The one-dimensional soft-Coulomb model of H₄²⁺

Two electrons on a continuous line repel by w(r) = 1/√(r² + 1), in atomic units. Fixed nuclei of charges 1, 1, 1 and 1 at x = −3.75, −0.75, 1.75 and 3.75 attract each with v(x) = −1/√((x + 3.75)² + 1) − 1/√((x + 0.75)² + 1) − 1/√((x − 1.75)² + 1) − 1/√((x − 3.75)² + 1). E is the lowest singlet, and E′ the lowest triplet. Nuclear repulsion is not included.

Bounds, including those on v and orbital energies, are rounded outwards (lower ones down, upper ones up). Tabulated gaps come from the printed numbers.

Cutting the line at ±10 with Neumann conditions can only lower E, and v ≥ −0.444 outside. With one or two electrons out there, their repulsion dropped and the rest bounded as below, the energy is at least −1.794 − 0.444 = −2.238 or −2 × 0.444 = −0.888. So a lower bound for |x| < 10 holds on the whole line, up to −2.238.

At the nuclei, v(−3.75) = −1 − 1/√10 − 1/√31.25 − 1/√57.25 = −1.627, v(−0.75) = −1/√10 − 1 − 1/√7.25 − 1/√21.25 = −1.905, v(1.75) = −1/√31.25 − 1/√7.25 − 1 − 1/√5 = −1.997 and v(3.75) = −1/√57.25 − 1/√21.25 − 1/√5 − 1 = −1.796. Inside the cuts, orbitals 1 to 4 have energies of at least −1.794, −1.569, −1.336, −1.127. Dropping w gives E ≥ −2 × 1.794 = −3.588.

A preliminary trial state gives E ≤ −3.1. Bazley's inequality w ≥ P[P(w + c)⁻¹P]⁻¹P − c holds for any projection P and shift c > 0. If P keeps the orbital products with energy under the cutoff −3.1 + c, all others stay at or above −3.1, and a finite matrix gives the bound. For the orbitals (1,1) alone, ⟨w⟩ ≈ 0.606 would become 1/1.4956 − 0.15 ≈ 0.519 at c = 0.15. The cutoff −2.95 keeps (1,1), (1,2), (1,3) and (2,2), where 1/(w + 0.15) ≈ [[1.496, −0.130, −0.280, −0.352], [−0.130, 1.542, 0.361, 0.174], [−0.280, 0.361, 2.174, 0.406], [−0.352, 0.174, 0.406, 1.954]]. From unrounded entries and orbital energies, H becomes [[−3.028, 0.032, 0.065, 0.111], [0.032, −2.833, −0.103, −0.034], [0.065, −0.103, −2.778, −0.083], [0.111, −0.034, −0.083, −2.734]], which gives −3.110. The best trial state's main configurations in the first eight orbitals have these uncertified weights.
orbitals | energy | in that matrix's lowest state | in the best trial state
(1,1) | −2 × 1.794 = −3.588 | 0.7021 | 0.6817
(2,2) | −2 × 1.569 = −3.138 | 0.1191 | 0.1248
(1,3) | −1.794 − 1.336 = −3.130 | 0.1105 | 0.1167
(1,2) | −1.794 − 1.569 = −3.363 | 0.0682 | 0.0716
(1,4) | −1.794 − 1.127 = −2.921 | left out | 0.0034
(2,3) | −1.569 − 1.336 = −2.905 | left out | 0.0010
(3,3) | −2 × 1.336 = −2.672 | left out | 0.0003
all others | – | 0.0001 | 0.0005

Rayleigh–Ritz with walls at ±10 gives upper bounds, and gaps are relative to w's effect, 0.480.
c | cutoff | Neumann states | lower | upper | gap | time
0.15 | −2.95 | 4 | −3.1097 | −3.1054 | 0.90% | 30 ms
0.7 | −2.4 | 11 | −3.10863 | −3.10786 | 0.16% | 40 ms
1.5 | −1.6 | 32 | −3.10843 | −3.10824 | 0.040% | 40 ms
3 | −0.1 | 83 | −3.108374 | −3.108337 | 0.0077% | 50 ms
10 | 6.9 | 319 | −3.1083628 | −3.1083612 | 0.00033% | 0.12 s
So −3.1083628 ≤ E ≤ −3.1083612. Even without w, the enclosures of the orbital energies would leave a gap of 5.0×10⁻⁷. Removing one electron leaves H₄³⁺ in [−1.79390, −1.79389], costing 1.3144612 to 1.3144728.

The same method encloses the other state.
state | bound without w (inside the cuts) | main orbitals and weight | lower | upper | minus E
lowest triplet | −3.363 | (1,2), 92% | −3.0662567 | −3.0662552 | [0.0421045, 0.0421076]

Moving the four nuclei gives:
spacings | nuclear repulsion | that plus E | E′ − E
2, 1.5, 1 | 2.5721 | [−1.33653, −1.33652] | [0.19690, 0.19692]
2.5, 2, 1.5 | 2.0294 | [−1.42500, −1.42499] | [0.09193, 0.09197]
3, 2.5, 2 | 1.66281165 | [−1.4455512, −1.4455495] | [0.0421045, 0.0421076]
3.5, 3, 2.5 | 1.4037 | [−1.43578, −1.43577] | [0.01963, 0.01965]
4.5, 4, 3.5 | 1.0662 | [−1.38728, −1.38727] | [0.00467, 0.00469]
So along this path the total has a local minimum between (2.5, 2, 1.5) and (3.5, 3, 2.5).